A local average in the hard-core lattice gas on a two-dimensional net with coordination 4 and 6

The infinite net has sites A, B, C and D in each cell (x,y). The bonds are A–B, A–B(−1,0), A–C, A–C(0,−1), A–D(−1,0), A–D(0,−1), B–C, B–D, C–D and their translates, where a bare letter means cell 0. Each site holds n = 0 or 1 particles. The Boltzmann weight has a factor (1 − nᵢnⱼ) for each bond and (1/4)^nᵢ for each site. Bound ⟨nᵢ⟩ on site D, averaged over the lattice's symmetries, in any periodic Gibbs state.

Bounds are rounded outwards (lower ones down, upper ones up), and the gaps between them come from the printed numbers.

Averaging over lattice symmetries keeps a state Gibbs. In a Gibbs state any finite set of free sites has Boltzmann probabilities given its boundary (the Dobrushin–Lanford–Ruelle equations), but the boundary's distribution is unknown. So any quantity's average lies between its least and greatest conditional mean, and terms that average to zero by symmetry may be added to it first. The tables give these conditional means, with one boundary state for each distinct row of means, and in each ⟨X⟩ is the wanted average. Boundary states that break an exclusion, or leave the free sites no allowed state, cannot occur and are left out.

Let site 0 = B be free, with the boundary 1 = A, 2 = A(1,0), 3 = C, 4 = D. Take X = n₀ and Y = (n₃ + n₄)/2. By symmetry ⟨X⟩ = ⟨Y⟩.
boundary | odds 0:1 | X | Y | X − (X − Y) | X − (2/7)(X − Y)
0000 | 4:1 | 1/5 | 0 | 0 | 1/7
0001 | 1:0 | 0 | 1/2 | 0.500 | 1/7
0100 | 1:0 | 0 | 0 | 0 | 0
X − (X − Y) is least at 0000 and 0100, so ⟨X⟩ ≥ 0. X − (2/7)(X − Y) is greatest at 0000 and 0001, so ⟨X⟩ ≤ 1/7.

Let sites 0 = B(−1,0), 1 = D(−1,0) and 2 = A be free, with the boundary 3 = A(−1,0), 4 = C(−1,0), 5 = A(−1,1), 6 = B, 7 = C, 8 = C(0,−1), 9 = D(0,−1). Take X = (n₀ + n₁)/2, Y = n₄, V = n₂ and W = (n₃ + n₅)/2. By symmetry ⟨X⟩ = ⟨Y⟩ and ⟨V⟩ = ⟨W⟩.
boundary | odds 000:001:010:100 | X | Y | V | W | X − (5/38)(X − Y) − (5/38)(V − W) | X − (1/7)(X − Y) − (1/9)(V − W)
0000000 | 4:1:1:1 | 1/7 | 0 | 1/7 | 0 | 2/19 | 0.107
0000001 | 4:0:1:1 | 1/6 | 0 | 0 | 0 | 0.145 | 1/7
0010000 | 4:1:0:1 | 1/12 | 0 | 1/6 | 1/2 | 0.116 | 0.108
0010001 | 4:0:0:1 | 1/10 | 0 | 0 | 1/2 | 0.153 | 0.141
0100000 | 4:1:0:0 | 0 | 1 | 1/5 | 0 | 2/19 | 0.121
0100001 | 1:0:0:0 | 0 | 1 | 0 | 0 | 0.132 | 1/7
1010000 | 4:1:0:0 | 0 | 0 | 1/5 | 1 | 2/19 | 0.089
1010001 | 1:0:0:0 | 0 | 0 | 0 | 1 | 0.132 | 0.111
X − (5/38)(X − Y) − (5/38)(V − W) is least at 0000000, 0100000 and 1010000, so ⟨X⟩ ≥ 2/19. X − (1/7)(X − Y) − (1/9)(V − W) is greatest at 0000001 and 0100001, so ⟨X⟩ ≤ 1/7.

Using every such identity gives a linear program for the boundary states' probabilities. Each row below adds one set of free sites, which replaces any that it contains. Gaps are relative to |⟨nᵢ⟩|, which is 0.123 at the last row's midpoint.
region added | unknowns | ⟨nᵢ⟩ ≥ | ⟨nᵢ⟩ ≤ | gap | time
each single site | 12 | 0.096 | 0.143 | 38% | <0.01 s
B, C | 15 | 0.096 | 0.140 | 36% | <0.01 s
B(−1,0), A | 53 | 0.1225 | 0.1236 | 0.89% | 0.01 s
B, C, D | 49 | 0.1225 | 0.1236 | 0.89% | 0.01 s
B(−1,0), D(−1,0), A | 31 | 0.12262 | 0.12334 | 0.59% | <0.01 s
B(−1,0), C(−1,0), D(−1,0), A | 21 | 0.12268 | 0.12320 | 0.42% | <0.01 s
B(0,−1), C(0,−1), D(0,−1), B(−1,0), A | 60 | 0.12284 | 0.12297 | 0.11% | 0.02 s
B(0,−1), C(0,−1), B(−1,0), C(−1,0), D(−1,0), A | 72 | 0.122843 | 0.122892 | 0.040% | 0.02 s
B(0,−1), C(0,−1), D(0,−1), B(−1,0), C(−1,0), D(−1,0), A | 26 | 0.122843 | 0.122892 | 0.040% | <0.01 s
B(0,−1), C(0,−1), D(0,−1), B(−1,0), C(−1,0), D(−1,0), A, B | 80 | 0.122843 | 0.122892 | 0.040% | 0.04 s

In row 10, the range is [0.0000, 0.2001] from one region and its own symmetries alone, [0.1227, 0.1233] with identities between single sites and [0.1228, 0.1229] with those between pairs. The largest shifts, in total variation, that each neighbour alone can cause in a site's distribution sum to as much as 6×1/5 = 1.20, so Dobrushin's criterion does not apply. With the weight (1/4)^(nᵢ) changed to w^(nᵢ), row 10 gives [0.0689, 0.0690] at w = 1/10, [0.0969, 0.0970] at w = 1/6, [0.1553, 0.1556] at w = 2/5 and [0.1837, 0.1844] at w = 3/5.